Lower bounds from smaller clusters, for charges (+3, +2, −2, −2) of masses (3, 2, 1, 1) in a plane

Four point charges move in a continuous plane, with H = Σ pᵢ²/2mᵢ + Σᵢ<ⱼ qᵢqⱼ/rᵢⱼ and ħ = 1. Particles 1 to 4 have charges +3, +2, −2, −2 and masses 3, 2, 1, 1. E is the bottom of the spectrum, at zero total momentum, with identical particles symmetric in space. Labels such as 13 name groups of particles. Bound E by splitting H.

Bounds are rounded outwards (lower ones down, upper ones up), with each ν in the sums over pairs rounded down. Gaps, and percentages of them, come from the printed numbers.

If H is split into pieces, E is at least the sum of their ground energies. An attraction −g/r with kinetic energy νk²/2, where the momentum k is conjugate to the separation, has the ground energy −2g²/ν. An isolated pair has ν = 1/mᵢ + 1/mⱼ:
attracting pairs | g | ν | energy alone
13, 14 | 6 | 4/3 | −54
23, 24 | 4 | 1.5 | −64/3

Drop the repulsions (12, 34) and divide each particle's kinetic energy equally among its attractions. Rounded down, the pairs get ν₁₃ = ν₁₄ = 2/3; ν₂₃ = ν₂₄ = 0.75, so E ≥ −2[2 × 36/(2/3) + 2 × 16/0.75] ≥ −301.34. Better, particle 1 gives 0.5 to 13 and 0.5 to 14; 2 gives 0.5 to 23 and 0.5 to 24; 3 gives 0.68 to 13 and 0.32 to 23; 4 gives 0.68 to 14 and 0.32 to 24. Then ν₁₃ = ν₁₄ = 0.8466; ν₂₃ = ν₂₄ = 0.57, and E ≥ −2[2 × 36/0.8466 + 2 × 16/0.57] ≥ −282.38.

At zero total momentum p₁ can be eliminated, and any combination Σcₙpₙ with cⱼ − cᵢ = 1 (and c₁ = 0) is conjugate to the separation of i and j. A semidefinite program picks
k₁₃ = 0.371p₂ + p₃ + 0.195p₄, ν₁₃ = 1.101
k₁₄ = 0.371p₂ + 0.195p₃ + p₄, ν₁₄ = 1.101
k₂₃ = −0.552p₂ + 0.448p₃ − 0.125p₄, ν₂₃ = 0.87
k₂₄ = −0.552p₂ − 0.125p₃ + 0.448p₄, ν₂₄ = 0.87
To three decimals, Σνk² is 0.833p₂² + 1.331p₃² + 1.331p₄² + 0.666p₂·p₃ + 0.666p₂·p₄ + 0.664p₃·p₄, and twice the kinetic energy is 0.833p₂² + 1.333p₃² + 1.333p₄² + 0.667p₂·p₃ + 0.667p₂·p₄ + 0.667p₃·p₄. Unrounded, the latter minus the former is positive semidefinite. So E ≥ −2[2 × 36/1.101 + 2 × 16/0.87] ≥ −204.36.

A triple can also keep part of a repulsion. Each takes a positive part of the kinetic form, which fixes its three ν (rounded here, with their shares of the isolated values; the rest of each is spent in triples that lack that pair). Its energy is at least inf (hφ)/φ for its Hamiltonian h and any φ > 0 (Barta). Here log φ is a polynomial of 255 terms in compactified distances, and Bernstein expansions verify the infimum. With optimized shares:
134: potential −3.48/r₁₃ − 3.48/r₁₄ + 4/r₃₄, with ν₁₃ = 0.6824 (51%), ν₁₄ = 0.6824 (51%), ν₃₄ = 0.4478 (22%). Its pair 13 alone would have −35.49, and the triple is above −37.819.
123 (and likewise 124): potential −2.52/r₁₃ − 4/r₂₃ + 3/r₁₂, with ν₁₃ = 0.6319 (47%), ν₂₃ = 1.2492 (83%), ν₁₂ = 0.2306 (28%). Its pair 23 alone would have −25.62, and the triple is above −29.506.
No attraction goes to 234. So E ≥ −37.819 − 2 × 29.506 ≥ −96.84.

From above, 200 correlated Gaussians give E ≤ −85.71, in ball arithmetic. Relative to that energy:
pieces | E ≥ | gap | seconds
pairs, equal shares | −301.34 | 252% | –
pairs, tuned shares | −282.38 | 229% | –
pairs, mixed momenta | −204.36 | 138% | 0.03
triples | −96.84 | 13% | 100
Thus −96.84 ≤ E ≤ −85.71, from the row for triples. Triples close 91% of the gap that pairs leave.

The rest is uncertified. The triples' own trial energies add up to −95.27, so up to about 14% of their gap comes from bounding them, and the rest from the splitting. With the repulsions dropped, the best triples would give about −195. In the Gaussian state the repulsion is 33.0 (12) and 28.7 (34), or 52% of the pairs' gap of 118.65. Each triple's mean in that state exceeds its bound. The last column is the loss, relative to |E|, of the best splitting without that triple and its copies.
triple | mean | excess, over all copies | loss without it
134 | −33.023 | 4.796 | 24%
123 (×2) | −26.348 | 6.316 | 66%

The relaxations' optimal ⟨1/r⟩, beside the Gaussian state's:
pairs | coupling | pairs' optimum | triples' optimum | Gaussians
12 | +6 | dropped | 5.6 | 5.50
13, 14 | −6 | 21.8 | 14 | 14.1
23, 24 | −4 | 18.4 | 10 | 8.03
34 | +4 | dropped | 5.2 | 7.18